Three-index conditions on a few orbitals: the cyclopentadienyl radical (C₅H₅) with C2–H2 and C5–H5 at 1.3 Å, (9e, 9o)

The model geometry is planar C2v, with these bond lengths in Å: C1–C2, C1–C5 1.42; C2–C3, C4–C5 1.37; C3–C4 1.46; C1–H1 1.08; C2–H2, C5–H5 1.07; C3–H3, C4–H4 1.07. Angles: C5–C1–C2 109°, H2–C2–C1 125°, H3–C3–C2 127°. From there C2–H2 and C5–H5 are set to 1.3 Å, the pieces moving rigidly. H is the Coulomb Hamiltonian of 9 electrons in the 9 natural orbitals of a ²B₁ CASSCF/6-31G solution, with 13 inner orbitals (8 a₁, 5 b₂) kept full. This finite model is defined by its integrals in double precision, and its lower bounds say nothing about the continuum.

Orbitals (C2v labels; main atomic weights):
1 (a₁): σ(C2–H2, C5–H5); H2/H5 1s 45%, C2/C5 2p 37%
2 (b₂): σ(C2–H2, C5–H5); H2/H5 1s 47%, C2/C5 2p 41%
3 (b₁): π(C–C); C2/C5 2p 41%, C3/C4 2p 40%
4 (a₂): π(C2–C3, C4–C5); C2/C5 2p 65%, C3/C4 2p 34%
5 (b₁): π(C3–C4); C1 2p 52%, C3/C4 2p 44%
6 (a₂): π*(C–C); C3/C4 2p 64%, C2/C5 2p 35%
7 (b₁): π*(C–C); C2/C5 2p 55%, C1 2p 29%
8 (a₁): σ*(C2–H2, C5–H5); H2/H5 1s 54%, C2/C5 2p 24%
9 (b₂): σ*(C2–H2, C5–H5); H2/H5 1s 52%, C2/C5 2p 32%

The determinant Φ with occupations |222210000⟩ and unpaired spins up lies at −192.0496 hartree. E is H's lowest doublet eigenvalue, in millihartree (mEh) from there, and −E will be called the correlation energy. On which orbitals must T1 and T2′ be imposed to mend the DQG lower bound?

Energy bounds are rounded outwards (lower ones down, upper ones up). The gaps and percentages that follow come from the printed numbers.

⟨H⟩ is linear in the one- and two-electron density matrices (the moments), so its minimum under conditions that every state obeys is a lower bound, here certified in interval arithmetic. The minimizing moments are called the optimum. With annihilators a, occupations n = a†a and their total N, ⟨B†B⟩ ≥ 0 for any linear combination B of monomials aa (D), a†a† (Q) or a†a (G). For aaa (T1) or a†aa (T2), the three-electron terms cancel in ⟨B†B + BB†⟩ ≥ 0. T2′ is ⟨B†B + CC†⟩ ≥ 0, where C is of type a†aa and B adds single annihilators to it. With S_z = S = 1/2, the sum rules are ⟨X(N↑ − 5)⟩ = ⟨X(N↓ − 4)⟩ = ⟨XS₊⟩ = 0 for X = 1 or a†a.

Full CI (2,220 ²B₁ functions) gives a state Ψ with the leading weights |222210000⟩ 0.854, |221210100⟩ 0.019, |222111000⟩ 0.018, |221111100⟩ 0.016, |112210011⟩ 0.014, |221121000⟩ 0.011 and occupations 1.963, 1.963, 1.930, 1.882, 1.015, 0.089, 0.084, 0.037, 0.036. Another doublet lies only about 31 mEh higher, so an optimum may resemble a mixture of states more than Ψ. Ψ proves E ≤ −119.008 and is numerically exact, so a lower bound's gap to that is its own slack. DQG gives E ≥ −134.79 in 1.0 s, a gap of 15.782 mEh, or 13% of the correlation energy.

Restricted to k orbitals, T1 and T2′ are matrices with one row for each operator, or C(2k,3) + 2k C(2k,2) + 2k rows. The DQG optimum, with (uncertified) occupations 1.959, 1.958, 1.923, 1.784, 1.090, 0.100, 0.104, 0.043, 0.040, violates them by over 10⁻⁵ on 4 of the 36 pairs, 51 of the 84 triples and 125 of the 126 quadruples of orbitals. An eigenvalue is the least value of a condition's mean square over B with coefficients of norm 1. Each line below adds the conditions on one of the most violated sets to DQG, or on all sets of a size at once, as separate matrices.
orbitals | rows | lowest eigenvalue | E ≥ | DQG gap closed
{8,9} | 32 | −0.0015 | −134.79 | 0%
{2,3} | 32 | −0.0013 | −134.79 | 0%
{5,6,7} | 116 | −0.0083 | −134.62 | 1.1%
{3,5,6} | 116 | −0.0075 | −134.60 | 1.2%
{3,5,7} | 116 | −0.0067 | −134.21 | 3.7%
{3,5,6,7} | 288 | −0.018 | −132.73 | 13%
{3,4,5,6} | 288 | −0.018 | −132.88 | 12%
{4,5,6,7} | 288 | −0.016 | −133.06 | 11%
{3,4,5,7} | 288 | −0.013 | −132.88 | 12%
all pairs | 1152 | – | −134.78 | 0.1%

Now grow the best of those quadruples, 3 [π(C–C)], 5 [π(C3–C4)] and 6, 7 [π*(C–C)], by adding each time the orbital that exposes the lowest eigenvalue. The DQG optimum violates T1 on the set. For B = a₇↓a₅↓a₃↓ (braces are anticommutators), {B†, B} = n₃↓n₅↓n₇↓ + (1−n₃↓)(1−n₅↓)(1−n₇↓) = 1 − n₃↓ − n₅↓ − n₇↓ + n₃↓n₅↓ + n₃↓n₇↓ + n₅↓n₇↓ has the mean 0.009 in Ψ, but −0.006 in that optimum.
The DQG optimum violates T2′ on the set. Take B₁ = a†₅↑a₅↓a₃↓ and B₂ = a†₅↑a₇↓a₃↓.
rounded mean of | Ψ | DQG
{B₁†, B₁} = n₃↓(1−n₅↑)n₅↓ + (1−n₃↓)n₅↑(1−n₅↓) = n₅↑ − n₃↓n₅↑ + n₃↓n₅↓ − n₅↑n₅↓ | 0.0329 | 0.0159
{B₂†, B₂} = n₃↓(1−n₅↑)n₇↓ + (1−n₃↓)n₅↑(1−n₇↓) | 0.0185 | 0.0066
{B₁†, B₂} = [n₃↓(1−n₅↑) − (1−n₃↓)n₅↑]a†₅↓a₇↓ = (n₃↓ − n₅↑)a†₅↓a₇↓ | 0.0086 | 0.0130
In the last column the cross term's size exceeds the Cauchy–Schwarz limit √(0.0159×0.0066) = 0.0102. For B = B₁ − B₂, ⟨B†B + BB†⟩ = 0.0159 + 0.0066 − 2×0.0130 = −0.0035, against 0.0342 in Ψ. With 288 rows on {3,5,6,7} (1.3 s), E ≥ −132.73: 13% of the DQG gap is closed.

Adding orbital 1, 2, 4, 8 or 9 would expose an eigenvalue of −0.0061, −0.0060, −0.020, −0.0053 or −0.0044, so 4 [π(C2–C3, C4–C5)] is next. The previous optimum violates T1 on the enlarged set. For B = a₇↑a₆↑a₄↑, {B†, B} = n₄↑n₆↑n₇↑ + (1−n₄↑)(1−n₆↑)(1−n₇↑) = 1 − n₄↑ − n₆↑ − n₇↑ + n₄↑n₆↑ + n₄↑n₇↑ + n₆↑n₇↑ has the mean 0.001 in Ψ, but −0.003 in that optimum.
The previous optimum violates T2′ on the enlarged set. Take B₁ = a†₄↓a₇↑a₄↑ and B₂ = a†₃↓a₆↑a₄↑.
rounded mean of | Ψ | optimum
{B₁†, B₁} = n₄↑(1−n₄↓)n₇↑ + (1−n₄↑)n₄↓(1−n₇↑) = n₄↓ − n₄↑n₄↓ + n₄↑n₇↑ − n₄↓n₇↑ | 0.023 | 0.025
{B₂†, B₂} = (1−n₃↓)n₄↑n₆↑ + n₃↓(1−n₄↑)(1−n₆↑) | 0.024 | 0.011
{B₁†, B₂} = −[n₄↑ + (1−n₄↑)]a†₃↓a†₇↑a₆↑a₄↓ = −a†₃↓a†₇↑a₆↑a₄↓ | −0.019 | −0.023
In the last column the cross term's size exceeds the Cauchy–Schwarz limit √(0.025×0.011) = 0.017. For B = B₁ + B₂, ⟨B†B + BB†⟩ = 0.025 + 0.011 − 2×0.023 = −0.010, against 0.009 in Ψ. With 580 rows on {3,4,5,6,7} (1.4 s), E ≥ −128.29: 41% of the DQG gap is closed.

Adding orbital 1, 2, 8 or 9 would expose an eigenvalue of −0.013, −0.0099, −0.0092 or −0.0084, so 1 [σ(C2–H2, C5–H5)] is next. The previous optimum violates T1 on the enlarged set. Take B₁ = a₃↓a₃↑a₁↓, B₂ = a₄↓a₄↑a₁↓, B₃ = a₇↑a₅↓a₁↓ and B₄ = a₇↓a₇↑a₁↓.
rounded mean of | Ψ | optimum
{B₁†, B₁} = n₁↓n₃↑n₃↓ + (1−n₁↓)(1−n₃↑)(1−n₃↓) = 1 − n₁↓ − n₃↑ − n₃↓ + n₁↓n₃↑ + n₁↓n₃↓ + n₃↑n₃↓ | 0.9214 | 0.9331
{B₂†, B₂} = n₁↓n₄↑n₄↓ + (1−n₁↓)(1−n₄↑)(1−n₄↓) | 0.8983 | 0.8791
{B₃†, B₃} = n₁↓n₅↓n₇↑ + (1−n₁↓)(1−n₅↓)(1−n₇↑) | 0.0371 | 0.0260
{B₄†, B₄} = n₁↓n₇↑n₇↓ + (1−n₁↓)(1−n₇↑)(1−n₇↓) | 0.0308 | 0.0156
{B₁†, B₂} = [n₁↓ + (1−n₁↓)]a†₃↑a†₃↓a₄↓a₄↑ = a†₃↑a†₃↓a₄↓a₄↑ | 0.0113 | 0.0111
{B₁†, B₃} = [n₁↓ + (1−n₁↓)]a†₃↑a†₃↓a₇↑a₅↓ = a†₃↑a†₃↓a₇↑a₅↓ | −0.0050 | 0.0064
{B₁†, B₄} = [n₁↓ + (1−n₁↓)]a†₃↑a†₃↓a₇↓a₇↑ = a†₃↑a†₃↓a₇↓a₇↑ | −0.0567 | −0.0612
{B₂†, B₃} = [n₁↓ + (1−n₁↓)]a†₄↑a†₄↓a₇↑a₅↓ = a†₄↑a†₄↓a₇↑a₅↓ | −0.0805 | −0.0779
{B₂†, B₄} = [n₁↓ + (1−n₁↓)]a†₄↑a†₄↓a₇↓a₇↑ = a†₄↑a†₄↓a₇↓a₇↑ | −0.0974 | −0.0993
{B₃†, B₄} = −[n₁↓n₇↑ − (1−n₁↓)(1−n₇↑)]a†₅↓a₇↓ = (1 − n₁↓ − n₇↑)a†₅↓a₇↓ | 0.0065 | 0.0029
For B = B₁ + 2B₂ + 4B₃ + 14B₄, the last column gives ⟨B†B + BB†⟩ = 0.9331 + 4×0.8791 + 16×0.0260 + 196×0.0156 + 4×0.0111 + 8×0.0064 − 28×0.0612 − 16×0.0779 − 56×0.0993 + 112×0.0029 = −0.1773, against 3.5482 in Ψ.
The previous optimum violates T2′ on the enlarged set. For B = a†₁↑a₄↓a₁↓, {B†, B} = (1−n₁↑)n₁↓n₄↓ + n₁↑(1−n₁↓)(1−n₄↓) = n₁↑ − n₁↑n₁↓ − n₁↑n₄↓ + n₁↓n₄↓ has the mean 0.0090 in Ψ, but −0.0020 in that optimum. With 1,024 rows on {1,3,4,5,6,7} (1.8 s), E ≥ −127.88: 44% of the DQG gap is closed.

Adding orbital 2, 8 or 9 would expose an eigenvalue of −0.011, −0.0053 or −0.0053, so 2 [σ(C2–H2, C5–H5)] is next. With 1,652 rows on {1,2,3,4,5,6,7} (3.1 s), E ≥ −126.47: 53% of the DQG gap is closed.

Adding orbital 8 or 9 would expose an eigenvalue of −0.011 or −0.011, so 8 [σ*(C2–H2, C5–H5)] is next. With 2,496 rows on {1,2,3,4,5,6,7,8} (6.9 s), E ≥ −125.23: 61% of the DQG gap is closed.

Orbital 9 [σ*(C2–H2, C5–H5)] comes last. With 3,588 rows on {1,2,3,4,5,6,7,8,9} (17 s), E ≥ −119.413: 97% of the DQG gap is closed, and 0.405 mEh (0.34% of the correlation energy) is left.

So 7 of the 9 orbitals, with 46% of the rows, bring 54% of what all 9 gain.